A lower bound worked in full for FSiN with N–Si–F at 105°, (4e, 4o)

The model geometry is linear, with these bond lengths in Å: Si–N 1.56; Si–F 1.60. From there the angle N–Si–F is set to 105°. H is the Coulomb Hamiltonian of 4 electrons in the 4 natural orbitals of a ¹A′ CASSCF/cc-pVDZ solution, with 13 inner orbitals (11 a′, 2 a″) kept full.

Orbitals (Cs labels; main atomic weights):
1 (a″): π(Si–N); N 2p 65%, Si 3p 33%
2 (a′): in-plane π(Si–N); Si 3s 32%, Si 3p 32%, N 2p 31%
3 (a′): mixed; N 2p 61%, Si 3p 18%
4 (a″): π*(Si–N); Si 3p 62%, N 2p 34%

With E_pq = Σ_σ a†_pσ a_qσ, and leaving out the constant energy of the nuclei and inner orbitals, H = Σ h_pq E_pq + ½ Σ (pq|rs)(E_pq E_rs − δ_qr E_ps). The integrals below, rounded to whole millihartrees (mEh), define this finite model, whose lower bounds say nothing about the continuum. Those not related to them by permutation symmetry are zero.
h₁₁ = −1607, h₂₂ = −1522, h₃₃ = −1498, h₄₄ = −1241, h₁₄ = 209, h₂₃ = 192
(11|11) = 480, (22|22) = 397, (33|33) = 463, (44|44) = 403, (11|22) = 368, (11|33) = 419, (11|44) = 413, (22|33) = 405, (22|44) = 368, (33|44) = 391
(12|12) = 22, (13|13) = 18, (14|14) = 127, (23|23) = 149, (24|24) = 41, (34|34) = 26
(11|14) = −115, (11|23) = −103, (12|13) = −5, (12|24) = 11, (12|34) = 20, (13|24) = 18, (13|34) = −3, (14|22) = −27, (14|23) = 105, (14|33) = −86, (14|44) = −55, (22|23) = −15, (23|33) = −80, (23|44) = −37, (24|34) = 15

Enclose its lowest singlet energy E by a trial state and a certificate short enough to check.

Energy bounds are rounded outwards (lower ones down, upper ones up), and floors on eigenvalues and the certificate's constant are rounded down. Gaps come from the printed energies.

The determinant Φ with occupations |2200⟩ has E₀ = 2h₁₁ + 2h₂₂ + (11|11) + (22|22) + 4(11|22) − 2(12|12) = −3953. These orthogonal functions have its spin:
E₃₂²Φ/2, with coupling to Φ (23|23) = 149, lies −2h₂₂ + 2h₃₃ − (22|22) + (33|33) − 4(11|22) + 4(11|33) + 2(12|12) − 2(13|13) = 326 above it
E₄₁²Φ/2, with coupling to Φ (14|14) = 127, lies −2h₁₁ + 2h₄₄ − (11|11) + (44|44) − 4(11|22) + 4(22|44) + 2(12|12) − 2(24|24) = 617 above it
E₃₂E₄₁Φ, with squared norm 4 and coupling to Φ −2(13|24) + 4(14|23) = 384
E₃₁²E₄₂²Φ/4, with coupling to Φ 0
E₄₂²Φ/2, with coupling to Φ (24|24) = 41
On Φ and these, H − E₀ has the lower triangle [0; 149, 326; 127, 0, 617; 384, 380, 380, 2686; 0, 127, 149, 384, 853; 41, 26, 22, −76, 18, 538]. The coefficients 1, −0.3, −0.15, −0.08, 0.1, −0.06 give E ≤ −3953 − 113.4679/1.1517 ≤ −4051.52. Full CI, which is numerically exact, gives E ≤ −4063.097, so the correlation energy E₀ − E is 110.097 mEh.

On 4 electrons, H is a sum over pairs of K = (h + h′)/3 + v, where h and h′ act on the pair's two electrons and v is their repulsion. A singlet has on average 3 singlet and 3 triplet pairs. Each costs at least K's lowest eigenvalue for its spin (the D condition). The normalized pair 11 has 2×(−1607)/3 + 480 = −591.3, and 12 has (−1607 − 1522)/3 + 368 ± 22. Here are K's blocks, as rounded lower triangles, each with a floor on its eigenvalues that was proved by exact elimination.
Singlet 11, 14, 22, 23, 33, 44: [−591.3; −64.1, −409.3; 22.0, 15.6, −617.7; −7.1, 38.0, 69.3, −452.7; 18.0, −4.2, 149.0, −22.6, −535.7; 127.0, 20.7, 41.0, 21.2, 26.0, −424.3] ≥ −748.3
Singlet 12, 13, 24, 34: [−653.0; −44.0, −598.0; 53.7, 125.0, −512.0; 123.0, −19.3, 42.0, −496.0] ≥ −751.7
Triplet 12, 13, 24, 34: [−697.0; −34.0, −634.0; −31.7, −85.0, −594.0; −87.0, 13.3, 12.0, −548.0] ≥ −759.6
Triplet 14, 23: [−663.3; 2.0, −750.7] ≥ −750.8
So E ≥ −3×751.7 − 3×759.6 = −4533.9, a gap of 428% of the correlation energy.

Holes give the Q condition. The full shell has the Fock elements F₁₁ = −1607 + 480 + 2×368 − 22 + 2×419 − 18 + 2×413 − 127 = 1106, F₂₂ = −1522 + 397 + 2×368 − 22 + 2×405 − 149 + 2×368 − 41 = 945, F₃₃ = −1498 + 463 + 2×419 − 18 + 2×405 − 149 + 2×391 − 26 = 1202, F₄₄ = −1241 + 403 + 2×413 − 127 + 2×368 − 41 + 2×391 − 26 = 1312, F₁₄ = −195 and F₂₃ = −193, and the energy tr(h + F) = −1303. Its 4 holes have −F for h and the same repulsion, and form 3 singlet and 3 triplet pairs.
Singlet 11, 14, 22, 23, 33, 44: [−257.3; −70.7, −266.0; 22.0, 15.6, −233.0; −7.1, 38.0, 69.8, −161.7; 18.0, −4.2, 149.0, −22.2, −338.3; 127.0, 14.1, 41.0, 21.2, 26.0, −471.7] ≥ −540.2
Singlet 12, 13, 24, 34: [−293.7; −43.7, −332.3; 49.0, 125.0, −343.3; 123.0, −24.0, 42.3, −421.0] ≥ −499.2
Triplet 12, 13, 24, 34: [−337.7; −33.7, −368.3; −27.0, −85.0, −425.3; −87.0, 18.0, 12.3, −473.0] ≥ −515.6
Triplet 14, 23: [−520.0; 2.0, −459.7] ≥ −520.1
So E ≥ −1303 − 3×540.2 − 3×520.1 = −4483.9, a gap of 382%.

Subtracting squares first does better. Let γ_pq = ⟨E_pq⟩ and Γ_pq,rs = Σ_στ ⟨a†_pσ a†_qτ a_sτ a_rσ⟩ = Γ_qp,sr = Γ_rs,pq in a real state, so that ⟨H⟩ = Σ h_pq γ_pq + ½ Σ (pr|qs) Γ_pq,rs. ‖B‖² is ⟨B†B⟩ summed over any spin components, P†_pq = a†_p↑a†_q↓ + a†_q↑a†_p↓ (one term if p = q), T†_pq creates a normalized triplet pair, and σ_pq = a†_p σ a_q with Pauli's matrices.
s₁ = ‖E₁₄ + 0.87E₂₃ + 0.5E₃₂ + 0.39E₄₁‖² = 0.1521γ₁₁ + 0.25γ₂₂ + 0.7569γ₃₃ + γ₄₄ + 1.1521Γ₁₄,₄₁ + 1.0069Γ₂₃,₃₂ + 0.78Γ₁₁,₄₄ + 1.6786Γ₁₂,₄₃ + 2.13Γ₁₃,₄₂ + 0.87Γ₂₂,₃₃
s₂ = ‖P†₂₂ + 0.49P†₂₃ + 0.37P†₃₃‖² = 1.6171 − 1.2401γ₂₂ − 0.377γ₃₃ − 1.3426γ₂₃ + 0.5Γ₂₂,₂₂ + 0.2401Γ₂₃,₂₃ + 0.2401Γ₂₃,₃₂ + 0.06845Γ₃₃,₃₃ + 0.98Γ₂₂,₂₃ + 0.37Γ₂₂,₃₃ + 0.3626Γ₂₃,₃₃
s₃ = ‖P†₁₂ + 0.88P†₂₄ + 0.36P†₃₄‖² = 3.808 − γ₁₁ − 1.7744γ₂₂ − 0.1296γ₃₃ − 0.904γ₄₄ − 1.76γ₁₄ − 0.6336γ₂₃ + Γ₁₂,₁₂ + Γ₁₂,₂₁ + 0.7744Γ₂₄,₂₄ + 0.7744Γ₂₄,₄₂ + 0.1296Γ₃₄,₃₄ + 0.1296Γ₃₄,₄₃ + 1.76Γ₁₂,₂₄ + 0.72Γ₁₂,₃₄ + 1.76Γ₁₂,₄₂ + 0.72Γ₁₂,₄₃ + 0.6336Γ₂₄,₃₄ + 0.6336Γ₂₄,₄₃
s₄ = ‖P†₁₁ − 0.42P†₁₄ + 0.24P†₄₄‖² = 1.4104 − 1.1764γ₁₁ − 0.234γ₄₄ + 1.0416γ₁₄ + 0.5Γ₁₁,₁₁ + 0.1764Γ₁₄,₁₄ + 0.1764Γ₁₄,₄₁ + 0.0288Γ₄₄,₄₄ − 0.84Γ₁₁,₁₄ + 0.24Γ₁₁,₄₄ − 0.2016Γ₁₄,₄₄
s₅ = ‖σ₂₂ − 0.29σ₂₃‖² = 3γ₂₂ + 0.2523γ₃₃ − 1.74γ₂₃ − 3Γ₂₂,₂₂ − 0.1682Γ₂₃,₂₃ − 0.0841Γ₂₃,₃₂ + 1.74Γ₂₂,₂₃
s₆ = ‖P†₂₂ + 0.69P†₁₁ + 0.41P†₃₃ + 0.3P†₄₄‖² = 1.7342 − 0.4761γ₁₁ − γ₂₂ − 0.1681γ₃₃ − 0.09γ₄₄ + 0.23805Γ₁₁,₁₁ + 0.5Γ₂₂,₂₂ + 0.08405Γ₃₃,₃₃ + 0.045Γ₄₄,₄₄ + 0.69Γ₁₁,₂₂ + 0.2829Γ₁₁,₃₃ + 0.207Γ₁₁,₄₄ + 0.41Γ₂₂,₃₃ + 0.3Γ₂₂,₄₄ + 0.123Γ₃₃,₄₄
s₇ = ‖T†₁₂ − 0.69T†₁₃ − 0.56T†₂₄‖² = 5.3691 − 2.21415γ₁₁ − 1.9704γ₂₂ − 0.71415γ₃₃ − 0.4704γ₄₄ − 1.68γ₁₄ + 2.07γ₂₃ + 0.5Γ₁₂,₁₂ − 0.5Γ₁₂,₂₁ + 0.23805Γ₁₃,₁₃ − 0.23805Γ₁₃,₃₁ + 0.1568Γ₂₄,₂₄ − 0.1568Γ₂₄,₄₂ − 0.69Γ₁₂,₁₃ − 0.56Γ₁₂,₂₄ + 0.69Γ₁₂,₃₁ + 0.56Γ₁₂,₄₂ + 0.3864Γ₁₃,₂₄ − 0.3864Γ₁₃,₄₂
s₈ = ‖P†₁₂ − 0.95P†₁₃ + 0.36P†₃₄‖² = 4.0642 − 1.9025γ₁₁ − γ₂₂ − 1.0321γ₃₃ − 0.1296γ₄₄ + 0.684γ₁₄ + 1.9γ₂₃ + Γ₁₂,₁₂ + Γ₁₂,₂₁ + 0.9025Γ₁₃,₁₃ + 0.9025Γ₁₃,₃₁ + 0.1296Γ₃₄,₃₄ + 0.1296Γ₃₄,₄₃ − 1.9Γ₁₂,₁₃ − 1.9Γ₁₂,₃₁ + 0.72Γ₁₂,₃₄ + 0.72Γ₁₂,₄₃ − 0.684Γ₁₃,₃₄ − 0.684Γ₁₃,₄₃
s₉ = ‖E₁₄ + 0.75E₂₂ − 0.73E₁₁ + 0.33E₄₁‖² = 0.6418γ₁₁ + 0.5625γ₂₂ + γ₄₄ − 1.46γ₁₄ + 0.5329Γ₁₁,₁₁ − 1.095Γ₁₂,₁₂ + 1.1089Γ₁₄,₄₁ + 0.5625Γ₂₂,₂₂ − 1.9418Γ₁₁,₁₄ + 0.66Γ₁₁,₄₄ + 1.995Γ₁₂,₄₂

In ⟨H⟩ − 98s₁ − 104.7s₂ − 11s₃ − 57.3s₄ − 13.9s₅ − 22s₆ − 21.6s₇ − 12s₈ − 17s₉, these coefficients change:
constant: −1.6171×104.7 − 3.808×11 − 1.4104×57.3 − 1.7342×22 − 5.3691×21.6 − 4.0642×12 ≥ −494.91
γ₁₁: −1607 − 0.1521×98 + 11 + 1.1764×57.3 + 0.4761×22 + 2.21415×21.6 + 1.9025×12 − 0.6418×17 ≈ −1473.28
γ₂₂: −1522 − 0.25×98 + 1.2401×104.7 + 1.7744×11 − 3×13.9 + 22 + 1.9704×21.6 + 12 − 0.5625×17 ≈ −1371.84
γ₃₃: −1498 − 0.7569×98 + 0.377×104.7 + 0.1296×11 − 0.2523×13.9 + 0.1681×22 + 0.71415×21.6 + 1.0321×12 ≈ −1503.28
γ₄₄: −1241 − 98 + 0.904×11 + 0.234×57.3 + 0.09×22 + 0.4704×21.6 + 0.1296×12 − 17 ≈ −1318.95
γ₁₄: 418 + 1.76×11 − 1.0416×57.3 + 1.68×21.6 − 0.684×12 + 1.46×17 ≈ 430.58
γ₂₃: 384 + 1.3426×104.7 + 0.6336×11 + 1.74×13.9 − 2.07×21.6 − 1.9×12 ≈ 488.21
Γ₁₁,₁₁: 240 − 0.5×57.3 − 0.23805×22 − 0.5329×17 ≈ 197.05
Γ₁₂,₁₂: 368 − 11 − 0.5×21.6 − 12 + 1.095×17 ≈ 352.82
Γ₁₂,₂₁: 22 − 11 + 0.5×21.6 − 12 = 9.8
Γ₁₃,₁₃: 419 − 0.23805×21.6 − 0.9025×12 ≈ 403.03
Γ₁₃,₃₁: 18 + 0.23805×21.6 − 0.9025×12 ≈ 12.31
Γ₁₄,₁₄: 413 − 0.1764×57.3 ≈ 402.89
Γ₁₄,₄₁: 127 − 1.1521×98 − 0.1764×57.3 − 1.1089×17 ≈ −14.86
Γ₂₂,₂₂: 198.5 − 0.5×104.7 + 3×13.9 − 0.5×22 − 0.5625×17 ≈ 167.29
Γ₂₃,₂₃: 405 − 0.2401×104.7 + 0.1682×13.9 ≈ 382.2
Γ₂₃,₃₂: 149 − 1.0069×98 − 0.2401×104.7 + 0.0841×13.9 ≈ 26.35
Γ₂₄,₂₄: 368 − 0.7744×11 − 0.1568×21.6 ≈ 356.09
Γ₂₄,₄₂: 41 − 0.7744×11 + 0.1568×21.6 ≈ 35.87
Γ₃₃,₃₃: 231.5 − 0.06845×104.7 − 0.08405×22 ≈ 222.48
Γ₃₄,₃₄: 391 − 0.1296×11 − 0.1296×12 ≈ 388.02
Γ₃₄,₄₃: 26 − 0.1296×11 − 0.1296×12 ≈ 23.02
Γ₄₄,₄₄: 201.5 − 0.0288×57.3 − 0.045×22 ≈ 198.86
Γ₁₁,₁₄: −230 + 0.84×57.3 + 1.9418×17 ≈ −148.86
Γ₁₁,₂₂: 22 − 0.69×22 = 6.82
Γ₁₁,₃₃: 18 − 0.2829×22 ≈ 11.78
Γ₁₁,₄₄: 127 − 0.78×98 − 0.24×57.3 − 0.207×22 − 0.66×17 ≈ 21.03
Γ₁₂,₁₃: −206 + 0.69×21.6 + 1.9×12 ≈ −168.3
Γ₁₂,₂₄: 22 − 1.76×11 + 0.56×21.6 ≈ 14.74
Γ₁₂,₃₁: −10 − 0.69×21.6 + 1.9×12 ≈ −2.1
Γ₁₂,₃₄: 36 − 0.72×11 − 0.72×12 = 19.44
Γ₁₂,₄₂: −54 − 1.76×11 − 0.56×21.6 − 1.995×17 ≈ −119.37
Γ₁₂,₄₃: 210 − 1.6786×98 − 0.72×11 − 0.72×12 ≈ 28.94
Γ₁₃,₂₄: 40 − 0.3864×21.6 ≈ 31.65
Γ₁₃,₃₄: −6 + 0.684×12 ≈ 2.21
Γ₁₃,₄₂: 210 − 2.13×98 + 0.3864×21.6 ≈ 9.61
Γ₁₃,₄₃: −172 + 0.684×12 ≈ −163.79
Γ₁₄,₄₄: −110 + 0.2016×57.3 ≈ −98.45
Γ₂₂,₂₃: −30 − 0.98×104.7 − 1.74×13.9 ≈ −156.79
Γ₂₂,₃₃: 149 − 0.87×98 − 0.37×104.7 − 0.41×22 ≈ 15.98
Γ₂₂,₄₄: 41 − 0.3×22 = 34.4
Γ₂₃,₃₃: −160 − 0.3626×104.7 ≈ −197.96
Γ₂₄,₃₄: −74 − 0.6336×11 ≈ −80.97
Γ₂₄,₄₃: 30 − 0.6336×11 ≈ 23.03
Γ₃₃,₄₄: 26 − 0.123×22 ≈ 23.29
Sharing each, unrounded, among its equal moments gives new integrals, and a new K.
Singlet 11, 14, 22, 23, 33, 44: [−588.08; −3.77, −542.72; 6.82, 15.56, −579.99; −7.07, 38.00, 4.20, −549.82; 11.78, −4.24, 15.98, −24.91, −557.22; 21.03, 31.87, 34.40, 21.21, 23.29, −481.58] ≥ −595.10
Singlet 12, 13, 24, 34: [−585.76; −3.83, −576.85; 19.45, 20.63, −504.97; 24.19, −9.03, 52.40, −529.70] ≥ −595.06
Triplet 12, 13, 24, 34: [−605.36; −1.73, −601.47; −4.71, 11.02, −576.71; −4.75, 11.24, 29.37, −575.74] ≥ −606.13
Triplet 14, 23: [−512.99; 2.00, −602.53] ≥ −602.58
So E ≥ −494.91 − 3×595.10 − 3×606.13 = −4098.60, a gap of 32%, and with the short trial state −4098.60 ≤ E ≤ −4051.52.

What each square buys, with the weights optimized afresh each time:
square | E ≥ with those up to it | E ≥ with all but it
s₁ | −4349 | −4339
s₂ | −4242.7 | −4231.8
s₃ | −4197.5 | −4113.7
s₄ | −4181.4 | −4121.6
s₅ | −4160.3 | −4158.4
s₆ | −4144.3 | −4118.3
s₇ | −4128.3 | −4130.6
s₈ | −4116.9 | −4117.8
s₉ | −4097.5 | −4116.9

A semidefinite program over all squares of aa, a†a† and a†a (DQG) certifies −4070.11 (a gap of 6.4%, in 0.03 s). Adding T1 and T2′, the sums of two squares of cubic operators whose three-electron terms cancel, gives −4063.586 (a gap of 0.44%, in 0.08 s).